Spin conditions in density-matrix bounds: the H₄⁻ zigzag at 2.5 Å, (5e, 4o)

The 4 protons lie in order along a strip of equilateral triangles with the side 2.5 Å. H is the Coulomb Hamiltonian of 5 electrons in all 4 orbitals of STO-6G, taken as natural orbitals of the lowest ²B₂u. This finite model is defined by its integrals in double precision, and its lower bounds say nothing about the continuum.

Orbitals (D2h labels; main atomic weights):
1 (ag): σ; H2/H3 1s 76%, H1/H4 1s 24%
2 (b₁u): nonbonding; H1/H4 1s 100%
3 (b₂u): σ*
4 (ag): σ*; H1/H4 1s 76%, H2/H3 1s 24%

The determinant Φ with occupations |2210⟩ and unpaired spins up lies at −1.4110 hartree. E is H's lowest doublet eigenvalue, in millihartree (mEh) from there, and −E will be called the correlation energy. How much does each way of imposing the spin tighten the lower bound, and can the bounds order the doublet and the quartet of this H?

Energy bounds are rounded outwards (lower ones down, upper ones up). The gaps and percentages that follow come from the printed numbers, and are rounded up where marked ≤.

⟨H⟩ is linear in the one- and two-electron density matrices (the moments), so its minimum under conditions that every state obeys is a lower bound, here certified in interval arithmetic. The minimizing moments are called the optimum. With annihilators a, occupations n = a†a and their total N, ⟨B†B⟩ ≥ 0 for any linear combination B of monomials aa (D), a†a† (Q) or a†a (G). For aaa (T1) or a†aa (T2), the three-electron terms cancel in ⟨B†B + BB†⟩ ≥ 0. T2′ is ⟨B†B + CC†⟩ ≥ 0, where C is of type a†aa and B adds single annihilators to it.

Full CI (5 ²B₂u functions) gives a state Ψ with the leading weights |2210⟩ 0.639, |2012⟩ 0.252, |1211⟩ 0.085, |0212⟩ 0.024 and occupations 1.867, 1.496, 1.000, 0.636. Ψ proves E ≤ −231.462 and is numerically exact, so a lower bound's gap to that is its own slack. The lowest quartet (⁴B₃g, led by |2111⟩ 0.977, |1112⟩ 0.023) is at most −233.297.

With only ⟨X(N − 5)⟩ = 0, for X = 1 or a†a, every spin is admitted, so the quartet caps the bound at −233.297. ⟨X(S_z − 1/2)⟩ = 0 admits every S ≥ 1/2, so the quartet caps that bound at −233.297. ⟨S²⟩ = 3/4 can also be put on spin-averaged moments. One can also fix ⟨S²⟩ together with any S_z of the doublet. In the top component, S_z = 1/2, which is Ψ's and has 3 ↑ and 2 ↓ electrons, ⟨S₋S₊⟩ = 3/4 − 1/2×3/2 = 0, so ⟨XS₊⟩ = 0 as well.

Lower bounds on E, with gaps over the correlation energy:
imposed | moments | DQG | DQG+T1 | DQG+T1+T2′ | seconds | ⟨S²⟩ at DQG
no spin | 35 | −242.33 (4.7%) | −235.84 (1.9%) | −233.298 (0.79%) | 0.04/0.05/0.1 | 0.71
S², averaged | 35 | −242.32 (4.7%) | −235.57 (1.8%) | −231.530 (0.029%) | 0.04/0.05/0.1 | 0.75
S_z = 1/2 alone | 70 | −234.70 (1.4%) | −233.298 (0.79%) | −233.298 (0.79%) | 0.06/0.08/0.2 | 1.81
S², S_z = 1/2, S₊ | 70 | −232.895 (0.62%) | −231.463 (≤ 0.00044%) | −231.463 (≤ 0.00044%) | 0.06/0.08/0.2 | 0.75

The top component closes 87% of the averaged DQG gap.

With S_z = 1/2 alone, the DQG optimum breaks ⟨XS₊⟩ = 0 for X = a†₃↓a₃↑.
term of XS₊ | Ψ | that optimum
a†₁↑a†₃↓a₃↑a₁↓ | −0.028 | −0.017
a†₂↑a†₃↓a₃↑a₂↓ | 0.000 | 0.125
n₃↓ − n₃↑n₃↓ | 0.057 | 0.192
a†₃↓a†₄↑a₄↓a₃↑ | −0.028 | 0.105
sum | 0.001 (0 before rounding) | 0.405

Even in the top component, the DQG optimum violates T1, for example on orbitals 1 [σ], 2 [nonbonding] and 3, 4 [σ*]. Take B₁ = a₃↑a₂↓a₁↓ and B₂ = a₄↑a₃↓a₂↓ (braces are anticommutators).
rounded mean of | Ψ | DQG
{B₁†, B₁} = n₁↓n₂↓n₃↑ + (1−n₁↓)(1−n₂↓)(1−n₃↑) = 1 − n₁↓ − n₂↓ − n₃↑ + n₁↓n₂↓ + n₁↓n₃↑ + n₂↓n₃↑ | 0.654 | 0.639
{B₂†, B₂} = n₂↓n₃↓n₄↑ + (1−n₂↓)(1−n₃↓)(1−n₄↑) | 0.057 | 0.039
{B₁†, B₂} = −[n₂↓ + (1−n₂↓)]a†₁↓a†₃↑a₄↑a₃↓ = −a†₁↓a†₃↑a₄↑a₃↓ | 0.190 | 0.197
In the last column the cross term's size exceeds the Cauchy–Schwarz limit √(0.639×0.039) = 0.158. For B = B₁ − 3B₂, ⟨B†B + BB†⟩ = 0.639 + 9×0.039 − 6×0.197 = −0.192, against 0.027 in Ψ. Alone, this 2×2 block gives E ≥ −232.012, closing 62% of the gap.

With averaged moments, the DQG optimum violates T1, for example on orbitals 1 [σ], 2 [nonbonding] and 3, 4 [σ*]. Take B₁ = a₃↓a₂↑a₁↑ and B₂ = a₄↓a₃↑a₂↑.
rounded mean of | averaged Ψ | DQG
{B₁†, B₁} = n₁↑n₂↑n₃↓ + (1−n₁↑)(1−n₂↑)(1−n₃↓) = 1 − n₁↑ − n₂↑ − n₃↓ + n₁↑n₂↑ + n₁↑n₃↓ + n₂↑n₃↓ | 0.355 | 0.358
{B₂†, B₂} = n₂↑n₃↑n₄↓ + (1−n₂↑)(1−n₃↑)(1−n₄↓) | 0.047 | 0.008
{B₁†, B₂} = −[n₂↑ + (1−n₂↑)]a†₁↑a†₃↓a₄↓a₃↑ = −a†₁↑a†₃↓a₄↓a₃↑ | 0.114 | 0.104
In the last column the cross term's size exceeds the Cauchy–Schwarz limit √(0.358×0.008) = 0.054. For B = B₁ − 3B₂, ⟨B†B + BB†⟩ = 0.358 + 9×0.008 − 6×0.104 = −0.194, against 0.094 in the averaged Ψ.

The quartet is bounded with averaged moments and ⟨S²⟩ = 15/4. With the top component's bounds and the two trial energies, that encloses its height above the doublet.
conditions | quartet ≥ | at least | at most
DQG | −233.298 | −233.298 − (−231.462) = −1.836 | −233.297 − (−232.895) = −0.402
DQG+T1 | −233.298 | −233.298 − (−231.462) = −1.836 | −233.297 − (−231.463) = −1.834
DQG+T1+T2′ | −233.298 | −233.298 − (−231.462) = −1.836 | −233.297 − (−231.463) = −1.834
DQG proves that the quartet is the lower of the two in these orbitals, and the last rung pins the splitting to a width of 0.002, or 0.11% of the trial energies' difference.